10 repelling beads joined by 14 springs

Classical beads a to j move in a plane. Each of the springs ab, bc, bi, bj, cd, cf, cj, de, ef, eg, ei, gh, gi, gj has the energy r²/2, and each of the 45 pairs of beads adds −ln r, r being their distance. Springs can cross. Enclose the lowest energy E₀.

Bounds are rounded outwards (lower ones down, upper ones up), the best c down, and energies in other dimensions up. Unless stated otherwise, gaps come from the printed bounds.

For any w > 0, −ln r ≥ m(w) − wr²/2 with m = (1 + ln w)/2, and equality at w = 1/r². Giving each pair a weight w leaves Σ m(w) plus a quadratic form in the positions, with the matrix Ω = L − L(w), where L is the springs' graph Laplacian and L(w) that of the weights. So Ω ⪰ 0 proves E₀ ≥ Σ m(w).

Equal weights. The degrees are 1, 4, 4, 2, 4, 2, 4, 1, 3, 3, and det(λ − L) = λ(λ − 2)(λ⁴ − 12λ³ + 48λ² − 72λ + 30)(λ⁴ − 14λ³ + 64λ² − 104λ + 50). Its lowest nonzero root, 0.66559, must cover the eigenvalue 10w of L(w), so w = 0.06655 (rounded down) and E₀ ≥ −38.48.

Paths. There are 14, 22, 8, 1 pairs at graph distances D = 1, 2, 3, 4. Try w = c/D². By Cauchy–Schwarz a pair's r² is at most D times the sum of r² along a shortest path, so it loads each spring there by c/D, shared equally among such paths. The loads, divided by c, are
ab gh: 1 + 3/2 + 4/3 + 1/4 = 4.0833
bi gj: 1 + 4/2 + 2/3 + (1/2)/4 = 3.7917
bc eg: 1 + 4/2 + 2/3 = 3.6667
cd cf cj de ef ei: 1 + 3/2 + 1/3 = 2.8333
bj gi: 1 + 2/2 + 1/3 + (1/2)/4 = 2.4583
Loads up to 1 keep Ω ⪰ 0, so c ≈ 0.2449. The unrounded c gives m ≈ −0.20346, −0.89660, −1.30207, −1.58975 and E₀ ≥ −34.58. Testing Ω directly allows c = 0.3246, for −28.25.

Free weights. E is convex in the Gram matrix of the beads, so its minimum in 9 dimensions is easy to find, and its unrounded distances give the best w, here rounded down.
pairs | D | r | w | m | r in 2D
ab gh | 1 | 2.121 | 0.222 | −0.2525 | 2.11
bc eg | 1 | 1.885 | 0.281 | −0.1347 | 1.90
bi gj | 1 | 2.067 | 0.233 | −0.2284 | 2.20
bj gi | 1 | 1.351 | 0.547 | 0.1983 | 1.11
cd cf de ef | 1 | 1.672 | 0.357 | −0.0150 | 1.30–2.00
cj ei | 1 | 1.661 | 0.362 | −0.0081 | 1.63
ac eh | 2 | 3.764 | 0.0705 | −0.8261 | 3.78
ai hj | 2 | 4.030 | 0.0615 | −0.8944 | 4.21
aj hi | 2 | 3.333 | 0.09 | −0.7040 | 3.18
bd bf dg fg | 2 | 3.345 | 0.0893 | −0.7079 | 3.20–3.76
be cg | 2 | 3.024 | 0.109 | −0.6082 | 3.15
bg | 2 | 3.113 | 0.103 | −0.6365 | 3.28
ce | 2 | 1.914 | 0.273 | −0.1491 | 1.92
ci ej | 2 | 2.247 | 0.198 | −0.3097 | 2.18
df | 2 | 1.589 | 0.396 | 0.0368 | 1.20
di dj fi fj | 2 | 2.885 | 0.12 | −0.5601 | 2.83–3.05
ij | 2 | 1.539 | 0.422 | 0.0686 | 1.10
ad af dh fh | 3 | 5.234 | 0.0365 | −1.1552 | 4.99–5.76
ae ch | 3 | 5.125 | 0.038 | −1.1351 | 5.26
ag bh | 3 | 5.066 | 0.0389 | −1.1234 | 5.22
ah | 4 | 6.799 | 0.0216 | −1.4175 | 6.95
Ω has the diagonal 0.385, 2.288, 1.955, 0.398, 1.955, 0.398, 2.288, 0.385, 0.847, 0.847, and exact elimination finds only the positive pivots 0.385, 0.713, 1.48, 0.176, 0.108, 0.004, 0.166, 0.002, 0.002. So E₀ ≥ −23.91. Weights of 14 digits (<0.01 s) give −23.88, and with the best of 150 descents in 2D,
−23.88 ≤ E₀ ≤ −23.35.

Relative to the spring energy, which the virial theorem fixes at 22.5, the gap is 67% with equal weights, 50% with paths, 22% with the best c and 2.4% with free weights. The relaxed optimum spans 4 dimensions (numerically), with Σx² = 29.9, 19.0, 1.26, 1.10 along its principal axes. The trial has Σx² = 32.7, 20.7. Of the gap, from unrounded values, 3.6% is the quadratic form Ω, and the tangents lose 96.4%, led by the rows of cd (34.7%), ij (17.5%) and bj (13.3%). The best energies found in 1D (−15.03) and in 3D (−23.85) obey the same bound.